A sum of squares for eight Majorana fermions with eight couplings

The γᵢ are Hermitian, with γᵢγⱼ + γⱼγᵢ = 2δᵢⱼ, and act on 16 states, of both fermion parities. A string is a Hermitian product such as iγ₁γ₂, and squares to 1. Enclose the lowest eigenvalue E₀ of
  H = 2iγ₄γ₅ + 3γ₁γ₂γ₃γ₅ − 2γ₁γ₂γ₃γ₆ + 2γ₁γ₂γ₅γ₈ + 3γ₁γ₂γ₆γ₇ − γ₁γ₆γ₇γ₈ + γ₂γ₅γ₇γ₈ − γ₄γ₅γ₆γ₈

Bounds are rounded outwards (lower ones down, upper ones up). Unless stated otherwise, percentages come from the rounded numbers as printed.

Giving each term its own lowest eigenvalue, E₀ ≥ −15. The aim is to write the energy as a constant plus squares A†A, whose means cannot be negative. Take
  A₁ = 4 + 2γ₁γ₂γ₆γ₇ − 2γ₁γ₆γ₇γ₈ − γ₁γ₃γ₇γ₈
    A₁² = 25 + 16γ₁γ₂γ₆γ₇ − 16γ₁γ₆γ₇γ₈ − 8γ₁γ₃γ₇γ₈ + 4γ₂γ₃γ₆γ₈
  A₂ = 3γ₁γ₂γ₃γ₆ + 3γ₁γ₂γ₆γ₇ − 4γ₃γ₇ − 2γ₃γ₅γ₆γ₇ − γ₁γ₂γ₃γ₄γ₅γ₈ + γ₁γ₂γ₄γ₅γ₇γ₈
    A₂†A₂ = 40 + 24γ₁γ₂γ₆γ₇ − 12γ₁γ₂γ₅γ₇ − 12γ₄γ₅γ₆γ₈ − 24γ₁γ₂γ₃γ₆ + 12γ₁γ₂γ₃γ₅
  A₃ = 4γ₅ − 2iγ₄ − 2γ₁γ₂γ₃ + γ₁γ₂γ₇ + 2γ₁γ₂γ₈ − γ₂γ₇γ₈
    A₃†A₃ = 30 + 16iγ₄γ₅ + 16γ₁γ₂γ₃γ₅ + 8γ₁γ₂γ₅γ₇ + 16γ₁γ₂γ₅γ₈ + 8γ₂γ₅γ₇γ₈ + 4γ₁γ₃γ₇γ₈
Let W = 3A₁² + 4A₂†A₂ + 6A₃†A₃, and compare it with the energy term by term:
operator | coefficient in W | in 48H
iγ₄γ₅ | 6·16 = 96 | 96
γ₁γ₂γ₃γ₅ | 4·12 + 6·16 = 144 | 144
γ₁γ₂γ₃γ₆ | 4·(−24) = −96 | −96
γ₁γ₂γ₅γ₈ | 6·16 = 96 | 96
γ₁γ₂γ₆γ₇ | 3·16 + 4·24 = 144 | 144
γ₁γ₆γ₇γ₈ | 3·(−16) = −48 | −48
γ₂γ₅γ₇γ₈ | 6·8 = 48 | 48
γ₄γ₅γ₆γ₈ | 4·(−12) = −48 | −48
γ₁γ₃γ₇γ₈ | 3·(−8) + 6·4 = 0 | 0
γ₂γ₃γ₆γ₈ | 3·4 = 12 | 0
γ₁γ₂γ₅γ₇ | 4·(−12) + 6·8 = 0 | 0
1 | 3·25 + 4·40 + 6·30 = 415 | 0
So 48H = W − 415 − 12γ₂γ₃γ₆γ₈. As ⟨W⟩ ≥ 0 and no string's mean exceeds 1 in size, E₀ ≥ (−415 − 12)/48 = −427/48 ≥ −8.8959.

For an upper bound, start from the uniform mixture with γ₁γ₂γ₃γ₅ = γ₁γ₂γ₆γ₇ = γ₂γ₅γ₇γ₈ = −1. With c = cos θ and s = sin θ, U = exp(iθG/2) has U†PU = cP + i·sPG if P anticommutes with G. Apply U in turn for
  G = iγ₁γ₇, c₁ = 15/17, s₁ = −8/17
  G = γ₁γ₂γ₃γ₄, c₂ = 15/17, s₂ = 8/17
  G = iγ₃γ₇, c₃ = 24/25, s₃ = −7/25
Only products of the fixed strings have nonzero means in the starting state, so ⟨iγ₄γ₅⟩ = −c₁s₂ = −120/289, ⟨γ₁γ₂γ₃γ₅⟩ = ⟨γ₂γ₅γ₇γ₈⟩ = −c₁c₂c₃ = −216/289, ⟨γ₁γ₂γ₃γ₆⟩ = −s₃ = 7/25, ⟨γ₁γ₂γ₅γ₈⟩ = s₁ = −8/17, ⟨γ₁γ₂γ₆γ₇⟩ = −c₃ = −24/25, ⟨γ₁γ₆γ₇γ₈⟩ = ⟨γ₄γ₅γ₆γ₈⟩ = 0. This gives ⟨H⟩ = 2·(−120/289) + 3·(−216/289) − 2·(7/25) + 2·(−8/17) + 3·(−24/25) − 216/289 ≤ −8.2012.

Hence −8.8959 ≤ E₀ ≤ −8.2012, a gap of 8.5% of the trial energy's depth below the spectrum's mean (at 0). Numerically (uncertified) E₀ ≈ −8.7206, so the upper bound has 75% of the slack. Of the unrounded lower bound's slack in the ground state, in shares rounded to add up, the squares in turn hold 36%, 22%, 21%, and the leftover terms 21%.